The transverse-field Ising model on a 10-site fragment of the triangular lattice, at Γ = 4

With Pauli matrices on 10 sites, H = C − Γ Σ Xᵢ and C = Σ J ZᵢZⱼ over 14 bonds:
J = 2 on 1–4, 2–3, 7–10, 8–9
J = 1 on 1–3, 4–6, 6–9, 8–10
J = −1 on 2–5, 3–4, 3–5, 5–7, 6–8, 7–8
Bound the lowest energy E₀.

Bounds are rounded outwards (lower ones down, upper ones up), and the values g(b) are rounded down before they are summed. Errors come from the printed bounds.

C is least, −16, in 2 configurations, such as {1,2,5,6,7,8} down, which frustrates 3–5. So −16 − 10×4 = −56 ≤ E₀ ≤ −40, the energy with every X = 1. Give each site half of its bonds' energy, of size at most ½Σ|J|. Xᵢ anticommutes with that, so E₀ ≥ −6×√(4² + 1.5²) − 2×√(4² + 2²) − 2×√(4² + 2.5²) ≥ −44.011.

No off-diagonal element is positive, so E₀ ≥ min Hψ/ψ over configurations, for any ψ > 0 (Barta). Take ψ = r^(C/2) with r = 0.884. If flipping site i raises C by 2bᵢ, then Hψ/ψ = Σ g(bᵢ) with g(b) = −b/2 − 4×0.884ᵇ, which is at least −4.66 at b = 5, −4.443 at 4, −4.264 at 3, −4.126 at 2, −4.036 at 1, −4 at 0, −4.025 at −1, −4.119 at −2, −4.291 at −3, −4.551 at −4, −4.91 at −5. The worst configuration at each value of C:
C | configurations | down spins of the worst | Hψ/ψ
−16 | 2 | {1,2,5,6,7,8} | g(5) + 2g(4) + 6g(3) + g(1) ≥ −43.166
−14 | 4 | {1,2,6,7,8} | 2g(5) + g(4) + 4g(3) + g(2) + g(1) + g(−1) ≥ −43.006
−12 | 12 | {3,4,5,7,8} | g(5) + 2g(4) + 3g(3) + 3g(1) + g(−1) ≥ −42.471
−10 | 32 | {1,5,6,7,8} | g(5) + 2g(4) + 4g(3) + 2g(−1) + g(−3) ≥ −42.943
−8 | 42 | {3,4,5,9} | g(5) + g(4) + 4g(3) + g(1) + g(−1) + g(−2) + g(−3) ≥ −42.63
−6 | 68 | {1,2,5,6,7} | g(4) + 3g(3) + g(2) + 3g(1) + g(−1) + g(−5) ≥ −42.404
−4 | 128 | {1,2,3,6,7,8} | g(5) + 3g(3) + 2g(2) + g(1) + 2g(−3) + g(−5) ≥ −43.232
−2 | 144 | {1,4…8} | g(5) + g(4) + 2g(3) + g(1) + 2g(−1) + 2g(−3) + g(−4) ≥ −42.85
0 | 134 | {1,2,3,4,6,7,8} | g(5) + 2g(3) + g(2) + g(1) + g(−2) + 4g(−3) ≥ −42.633
2 | 156 | {4,5,9} | 3g(3) + g(2) + g(1) + g(−2) + 3g(−3) + g(−5) ≥ −42.856
4 | 140 | {4,5,6,8} | 2g(3) + 2g(1) + g(0) + g(−1) + 2g(−3) + g(−4) + g(−5) ≥ −42.668
6 | 80 | {1,2,3,6,7} | g(2) + 3g(1) + g(0) + g(−1) + 2g(−3) + 2g(−5) ≥ −42.661
8 | 46 | {4,5,8,9} | g(2) + 2g(1) + 2g(−1) + 3g(−3) + g(−4) + g(−5) ≥ −42.582
10 | 28 | {4,5,6,8,9} | g(1) + g(0) + 3g(−1) + 3g(−3) + g(−4) + g(−5) ≥ −42.445
12 | 8 | {1,4,5,6,8,9} | 4g(−1) + 4g(−3) + 2g(−4) ≥ −42.366
So Barta's bound is E₀ ≥ −43.232.

The eigenvector certifies −41.73695 ≤ E₀ ≤ −41.73694. It has mean X ≈ 0.95, and weight ≈ 0.015 on the 2 minima of C. Optimized Barta and Rayleigh bounds, with sizes counted after symmetry, and errors from that upper end relative to the 1.73694 that it gains below −40:
  log ψ ∝ C (1 parameter): −43.215 (85%) and −41.717 (1.1%)
  a weight per bond (14 parameters): −42.502 (44%) and −41.724 (0.74%)
  + ZᵢZⱼ at distance 2 (30 parameters, 0.1 s): −41.908 (9.8%) and −41.73663 (0.018%)
  + all ZᵢZⱼ (45 parameters, 0.2 s): −41.838 (5.8%) and −41.73680 (<0.01%)
  + any function of each bᵢ (55 parameters, 0.6 s): −41.759 (1.3%) and −41.73693 (<0.01%)
Minimizing ⟨H⟩ subject only to ⟨O†O⟩ ≥ 0 needs no enumeration. It gives −41.784 (2.7%; 145 moments) with O spanned by 1 and single Paulis, −41.784 (2.7%; 320 moments) with bond ZZ too and −41.73707 (<0.01%; 2084 moments, 3 s) with all bond strings.

The two simple lower bounds at other fields, each retuned, with wC shared out among the sites and the rest bounded by C's minimum:
Γ | w | anticommutation ≥ | r | Barta ≥ | E₀ ≤
0.25 | 0.25 | −17.17 | 0.5 | −16.36 | −16.11
1 | 1 | −20.68 | 0.69 | −19.28 | −17.83
3 | 1 | −35.15 | 0.852 | −34.21 | −32.37
10 | 1 | −101.69 | 0.9502 | −101.27 | −100.66